Sharing out the kinetic energy in H₁₄¹³⁺ as a twisted heptagonal prism

Nuclei 1–7 (charge 1) are at height z = 0.2, 0.575 from the z axis, at azimuths 45/7°, 405/7°, …, 315°; nuclei 8–14 (charge 1) are at height z = −0.2, 0.575 from the z axis, at azimuths −45/7°, 45°, …, 2115/7°. They are held fixed. An electron in ℝ³, at distances r₁, …, r₁₄ from them, has H = −½Δ − 1/r₁ − … − 1/r₁₄ in atomic units. How well do fragments of fewer than 14 nuclei bound its ground energy E from below?

Bounds are rounded outwards (lower ones down, upper ones up), and distances before "or more" down. Gaps, and the percentages of them closed, come from the printed bounds.

The point group D₇ makes all 14 sites equivalent. The distances are
site | to 1–14
1 | 0.420, 0.499 (×2), 0.552, 0.731, 0.899 (×2), 0.906, 1.05, 1.12 (×2), 1.16, 1.21

If H is an average of Hamiltonians with charges on fewer sites, E is at least the average of their ground energies, since H's ground state is a trial state for each of these fragments. If each fragment's weight is shared among its images under D₇, it's enough to match the total charge 14 on {1–14}. Single atoms do best with charge 14 each, which gives E ≥ −98. For more sites, a search with linear programs picks weights, and charges in steps of 1. Beyond pairs it skips some sets of sites, favouring the most spread out. Pairs are certified in spheroidal coordinates, larger fragments by Birman–Schwinger.

With nearest-neighbour pairs:
−½Δ − 7/r₁ − 7/r₈ (sites 0.420 apart) ≥ −45.06, weight 1
Its images average to H, so E ≥ −45.06.

With all pairs:
−½Δ − 7/r₁ − 7/r₁₂ (sites 1.21 apart) ≥ −30.37, weight 1
Its images average to H, so E ≥ −30.37.

With triples:
−½Δ − 4/r₁ − 4/r₃ − 4/r₁₃ (sites 0.899, 1.05, 1.16 apart) ≥ −17.44, weight 1/3
−½Δ − 5/r₁ − 5/r₃ − 5/r₁₃ ≥ −23.86, weight 2/3
The charges add up: (1/3)(12) + (2/3)(15) = 14 on {1–14}. So E ≥ −(1/3)(17.44) − (2/3)(23.86) ≥ −21.72.

With quadruples:
−½Δ − 3/r₁ − 3/r₃ − 3/r₁₂ − 3/r₁₄ (sites 0.899, 1.21, 0.731, 0.906, 1.21, 0.899 apart) ≥ −16.19, weight 1/3
−½Δ − 3/r₁ − 4/r₃ − 4/r₁₂ − 4/r₁₄ ≥ −21.56, weight 2/3
The charges add up: (1/3)(12) + (2/3)(15) = 14 on {1–14}. So E ≥ −(1/3)(16.19) − (2/3)(21.56) ≥ −19.77.

With quintuples:
−½Δ − 2/r₁ − 3/r₂ − 3/r₅ − 3/r₁₁ − 3/r₁₄ (sites 0.498 or more apart) ≥ −19.13, weight 1
Its images average to H, so E ≥ −19.13.

With sextuples:
−½Δ − 2/r₁ − 2/r₃ − 3/r₅ − 2/r₉ − 2/r₁₁ − 3/r₁₄ (sites 0.551 or more apart) ≥ −18.78, weight 1
Its images average to H, so E ≥ −18.78.

All 14 nuclei together, with 15 Sturmian shells each, give −18.4118 ≤ E ≤ −18.4089 in 5.5 s. Gaps are measured from −18.4089.
fragments | site sets tried | lower | gap/(−E) | previous gap closed | added time
atoms | 1 | −98 | 432% | – | –
nearest-neighbour pairs | 1 | −45.06 | 145% | 67% | 90 ms
all pairs | 10 | −30.37 | 65% | 55% | 0.8 s
triples | 4 | −21.72 | 18% | 72% | 8.7 s
quadruples | 4 | −19.77 | 7.4% | 59% | 15 s
quintuples | 4 | −19.13 | 3.9% | 47% | 11 s
sextuples | 4 | −18.78 | 2.0% | 49% | 25 s

By weight, the chosen pairs are 1.21 apart, against 0.851 over all 91 pairs. Searching again without one pair and its equivalents takes −30.37 to −30.67 for {1,12}. The pair bound lets each fragment choose its own state, with these uncertified moments:
state | ⟨−½Δ⟩ | ⟨1/r⟩ at 1–14
{1,12}, charges 7, 7 | 24.0 | 3.88
all 14 | 3.5 | 1.57
On average they pay 24.0 of kinetic energy for 54.4 of attraction, where the real state pays 3.5 for 21.9.